Effective mass along ∇z from the ground state's density, in a hexagonal lattice with space group P31c

In the infinite continuum, H = −∇² + (∇²√ρ)/√ρ has ground state √ρ, where

ρ = 1 − 0.2 C₁ + 0.15 C₂
C₁ = [sin x − sin y − sin(x − y)] cos z
C₂ = sin(2x − y + 2z) − sin(x − 2y − 2z) − sin(x + y − 2z)

The coordinates are the phases of the reciprocal basis vectors, in which ∇² = ∂x² + ∂x∂y + ∂y² + 0.5∂z². For small k along ∇z the lowest band is φ|k|². Bound φ = m/m*, which is also a mean-field condensate's superfluid fraction at this density.

Bounds are rounded outwards (lower ones down, upper ones up). Percentages come from the printed numbers.

For periodic u, the state √ρ exp(iκ(z + u)) has energy κ²J, where J = ⟨ρ|∇(z + u)|²⟩ is a mean over the cell. The best u is exact to order κ², so φ = min J/0.5. Subdividing the cell proves 0.15 ≤ ρ ≤ 1.85, so φ ≥ 0.15. By Cauchy–Schwarz, any conserved current also gives a lower bound. A uniform one gives φ ≥ 1/⟨1/ρ⟩ ≥ 0.92, and straight streamlines (Leggett) the mean of each line's harmonic mean, φ ≥ 0.92. At fixed z, ρ averages to 1, so no u(z) improves on φ ≤ 1.

Any u has a residual r = ∇·ρ∇(z + u), and correcting it would lower J by exactly ⟨r (−∇·ρ∇)⁻¹ r⟩. Replacing ρ there by its extremes puts the minimum between J − R/0.15 and J − R/1.85, where R = ⟨r (−∇²)⁻¹ r⟩. These 15 waves are needed, with −∇²f = tf:

wave | t | mean square
f₁ = [sin x − sin y − sin(x − y)] sin z | 1.5 | 3/4
f₂ = cos(2x − y + 2z) + cos(x − 2y − 2z) + cos(x + y − 2z) | 5 | 3/2
f₃ = [sin x − sin y − sin(x − y)] cos z | 1.5 | 3/4
f₄ = sin 2z | 2 | 1/2
f₅ = [cos x + cos y + cos(x − y)] sin 2z | 3 | 3/4
f₆ = [sin 2x − sin 2y − sin(2x − 2y)] cos z | 4.5 | 3/4
f₇ = sin(2x − y + 2z) − sin(x − 2y − 2z) − sin(x + y − 2z) | 5 | 3/2
f₈ = sin(2x − y − 2z) − sin(x − 2y + 2z) − sin(x + y + 2z) | 5 | 3/2
f₉ = [sin x − sin y − sin(x − y)] cos 3z | 5.5 | 3/4
f₁₀ = [cos 2x + cos 2y + cos(2x − 2y)] sin 2z | 6 | 3/4
f₁₁ = sin(3x − 2y + z) − sin(3x − y + z) + sin(2x − 3y − z) − sin(2x + y − z) − sin(x − 3y − z) + sin(x + 2y − z) | 7.5 | 3
f₁₂ = [sin 2x − sin 2y − sin(2x − 2y)] cos 3z | 8.5 | 3/4
f₁₃ = sin(2x − y − 4z) − sin(x − 2y + 4z) − sin(x + y + 4z) | 11 | 3/2
f₁₄ = sin(3x − 2y + 3z) − sin(3x − y + 3z) + sin(2x − 3y − 3z) − sin(2x + y − 3z) − sin(x − 3y − 3z) + sin(x + 2y − 3z) | 11.5 | 3
f₁₅ = sin(4x − 2y + 4z) − sin(2x − 4y − 4z) − sin(2x + 2y − 4z) | 20 | 3/2

∇z·∇C₁ = −0.5 f₁ and ∇z·∇C₂ = f₂. So u = 0 has r = 0.1 f₁ + 0.15 f₂ and R = 0.1²×(3/4)/1.5 + 0.15²×(3/2)/5 ≈ 0.01175, giving 0.843 ≤ φ ≤ 0.988, which gains nothing from below. Next vary u in f₁ and f₂.

−∇·(C₁∇f₁) = (3/4) f₄ − (3/4) f₅ + (5/8) f₇ − (5/8) f₈ − (3/4) f₁₀
−∇·(C₂∇f₁) = −(1/2) f₃ − (1/4) f₆ − (1/2) f₉ − (1/2) f₁₁ + (5/4) f₁₂ + f₁₄
−∇·(C₁∇f₂) = (5/4) f₃ − 2 f₆ + (9/4) f₉ − (11/8) f₁₁ − 3 f₁₂ − (15/8) f₁₄
−∇·(C₂∇f₂) = −(11/2) f₁₃ + 5 f₁₅

With coefficients c₁ and c₂, J = 0.5 − 0.15 c₁ − 0.45 c₂ + 1.125 c₁² + 7.5 c₂². Near its minimum, u = 0.067 f₁ + 0.03 f₂ has J ≈ 0.48825 and
r = −0.0005 f₁ + 0.012525 f₃ + 0.01005 f₄ − 0.01005 f₅ − 0.0094875 f₆ + 0.008375 f₇ − 0.008375 f₈ + 0.018525 f₉ − 0.01005 f₁₀ − 0.003225 f₁₁ − 0.0305625 f₁₂ + 0.02475 f₁₃ − 0.0213 f₁₄ − 0.0225 f₁₅.
Then R ≈ 0.000572 (its largest parts being 21% from f₁₄, 15% from f₁₃ and 14% from f₁₂), so 0.9688 ≤ φ ≤ 0.9759. The best u has the symmetry of ∇z·∇ρ, and all such waves up to a cutoff give:

symmetrized waves in u | J/0.5 ≤ | φ ≥ | φ ≤ | width/(1 − φ) | time
16 with t ≤ 5 | 0.9762 | 0.9707 | 0.9757 | 20% | 1 ms
37 with t ≤ 9 | 0.9758 | 0.9722 | 0.9755 | 13% | 1 ms
86 with t ≤ 17.5 | 0.97528 | 0.97450 | 0.97522 | 2.9% | 2 ms
195 with t ≤ 30 | 0.975141 | 0.975079 | 0.975136 | 0.23% | 4 ms
407 with t ≤ 49.5 | 0.9751281 | 0.9751227 | 0.9751276 | 0.020% | 11 ms

So 1.0255068 ≤ m*/m ≤ 1.0255120. Second order in ρ − 1 gives 1 − 0.01175/0.5, which is provably too high, by about 5.5% of 1 − φ. Along ∇x, φ lies in [0.9783, 0.9789], so that direction is lighter.

Changing the modulation gives:

ρ | second order | certified φ
1 − 0.1 C₁ + 0.075 C₂ | 0.9941 | [0.9940, 0.9941]
1 + 0.15 C₂ | 0.9865 | [0.9862, 0.9863]
1 − 0.2 C₁ | 0.9900 | [0.9897, 0.9898]